Bosons with density-assisted hopping on the tetragonal lattice at filling 1

Each site of the infinite tetragonal lattice (square layers directly above one another) holds any number of bosons, n = b†b. A site has 4 in-plane bonds and 2 interlayer bonds.
H = −Σ_in-plane K_ij − ¼ Σ_interlayer K_ij + Σ u_i, with K_ij = b_i†b_j + 0.05b_i†(n_i + n_j)b_j + h.c. and u = 2n(n − 1).
Bound e, the lowest energy per site at mean density ⟨n⟩ = 1.

Bounds and percentage ranges are rounded outwards (lower ends down, upper ends up). Gaps and other percentages come from the printed numbers.

Anderson's bound writes H as a sum of overlapping cluster Hamiltonians h, each at least its lowest level. A chemical potential handles the density: replacing u by v = u + 2n shifts e by 2. Each h conserves N = Σ n, so small N can be diagonalized (levels at or near the minimum are rounded down, to certified floors). For the tail of large N, h is bounded by a sum of one-site floors, since K_ij ≤ κ_i + κ_j with κ = 0.95n + 0.1n².
An in-plane bond has h = −K₁₂ + (2/9)(v₁ + v₂). On |1, 1⟩, |2, 0⟩ (symmetrized) it is [8/9, −2.1; −2.1, 16/9]. For N = 0…4 the lowest levels are 0, −0.556, −0.8132, −0.743, −0.34. For whole n the floor is (31/90)n² − 0.95n ≥ 0.7n − 173/90 on each end, so h ≥ 0.7N − 173/45, which is at least −0.3445 from N = 5 on.
An interlayer bond has 1/4 times the h of an in-plane bond.
So e ≥ −2 + 2 × (−0.8132) − 0.2033 ≥ −3.830.

For the star of bonds around a site, let h be 0.55u + 0.98n at the centre, plus the mean of 0.41u + 1.09n − 2K over its 4 in-plane neighbours, plus the mean of 0.04u + 0.17n − 0.25K over its 2 interlayer neighbours. For N = 0…10 the lowest levels are 0, −0.454, −0.76, −0.969, −1.103, −1.18, −1.215, −1.2158, −1.187, −1.129, −1.043, and none is below −0.932 from there to N = 20. For whole n the floor is 0.875n² − 2.2575n ≥ 0.3n − 1.6825 on the centre, 0.155n² − 0.4075n ≥ 0.3n − 0.795 on each of 4 tips and 0.0275n² − 0.07375n ≥ 0.3n − 1.26875 on each of 2 tips, so h ≥ 0.3N − 7.4, which is at least −1.1 from N = 21 on. The stars add up to H with u replaced by u + 2.24n, so e ≥ −2.24 − 1.2158 ≥ −3.456.

Trial states bound e from above. The best Gutzwiller product of one-site states that was found has probabilities P(0), P(1), … ≈ 0.283, 0.476, 0.203, 0.035, 0.003, <0.001, … with |⟨b⟩| = 0.97. From its unrounded amplitudes, on-site energy 1.31253 and hopping −4.62752 give e ≤ −3.314. Products of clusters of 2 sites, holding 1/4 of the in-plane bonds, give −3.321. Those of 4 sites, holding 1/2 of the in-plane bonds, give −3.328.

In the table, a cluster's bonds first have equal weights within a class, each with its share of its ends. Then each u, n and bond gets its own weight. The chemical potential is optimized for every entry. Sectors up to the listed N are certified one by one, on symmetric states, which hold the lowest level by Perron–Frobenius. Gaps from the reweighted bounds to −3.328 are relative to T = 4.62, the size of the hopping energy in the cluster product.
clusters | sites | N ≤ | states in the largest sector | e ≥ (equal) | e ≥ (reweighted) | gap | seconds
bonds | 2, 2 | 24 | 13 | −3.830 | −3.830 | 11% | 0.3
4-rings | 4, 4 | 10 | 76 | −3.573 | −3.567 | 5.2% | 0.3
stars | 7 | 21 | 13152 | −3.458 | −3.456 | 2.8% | 11

Once averaged over the lattice's symmetries, a state has the same ⟨n⟩, ⟨u⟩ and ⟨K⟩ throughout each class, and reweighting exploits that. The optimum of the equally weighted stars has these uncertified averages:
part | averages | its best share of the class's u or K
α: 1 site of degree 6 | ⟨n⟩ = 1.00, ⟨u⟩ = 1.20 | 0.55
β: 4 sites of degree 1 | ⟨n⟩ = 1.00, ⟨u⟩ = 1.15 | 0.41
γ: 2 sites of degree 1 | ⟨n⟩ = 1.00, ⟨u⟩ = 1.06 | 0.04
4 in-plane bonds α–β | ⟨K⟩ = 2.06 | 1.00
2 interlayer bonds α–γ | ⟨K⟩ = 2.00 | 1.00
After reweighting, ⟨u⟩ = 1.17 on sites, ⟨K⟩ = 2.06 on in-plane bonds and ⟨K⟩ = 2.03 on interlayer bonds. Leaving the weights of n or of u unoptimized gives −3.457 or −3.458. With all weights free, also making equivalent sites agree on every P(n) up to n = 4 adds nothing visible. At the reweighted optimum (−3.456) the 7-site cluster has N = 7, and P(n) ≈ 0.262, 0.505, 0.205, 0.027, 0.001, <0.001, … on a site of degree 6, against 0.280, 0.480, 0.203, 0.034, 0.003, <0.001, … in the cluster product. Thus −3.456 ≤ e ≤ −3.328, and the Gutzwiller bound is too high by 0.30% to 3.1% of T.

With the hopping scaled by s, using reweighted 4-rings:
s | e ≥ | Gutzwiller e ≤ | its largest |⟨b⟩|
1/4 | −0.382 | −0.185 | 0.77
1/2 | −1.327 | −1.095 | 0.92
3/4 | −2.423 | −2.175 | 0.96
5/4 | −4.732 | −4.483 | 0.98
As e is concave in s, the true hopping energy at s = 1 is at least (−4.732 + 3.328)/0.25 = −5.616 and at most (−3.328 + 1.327)/0.5 = −4.002.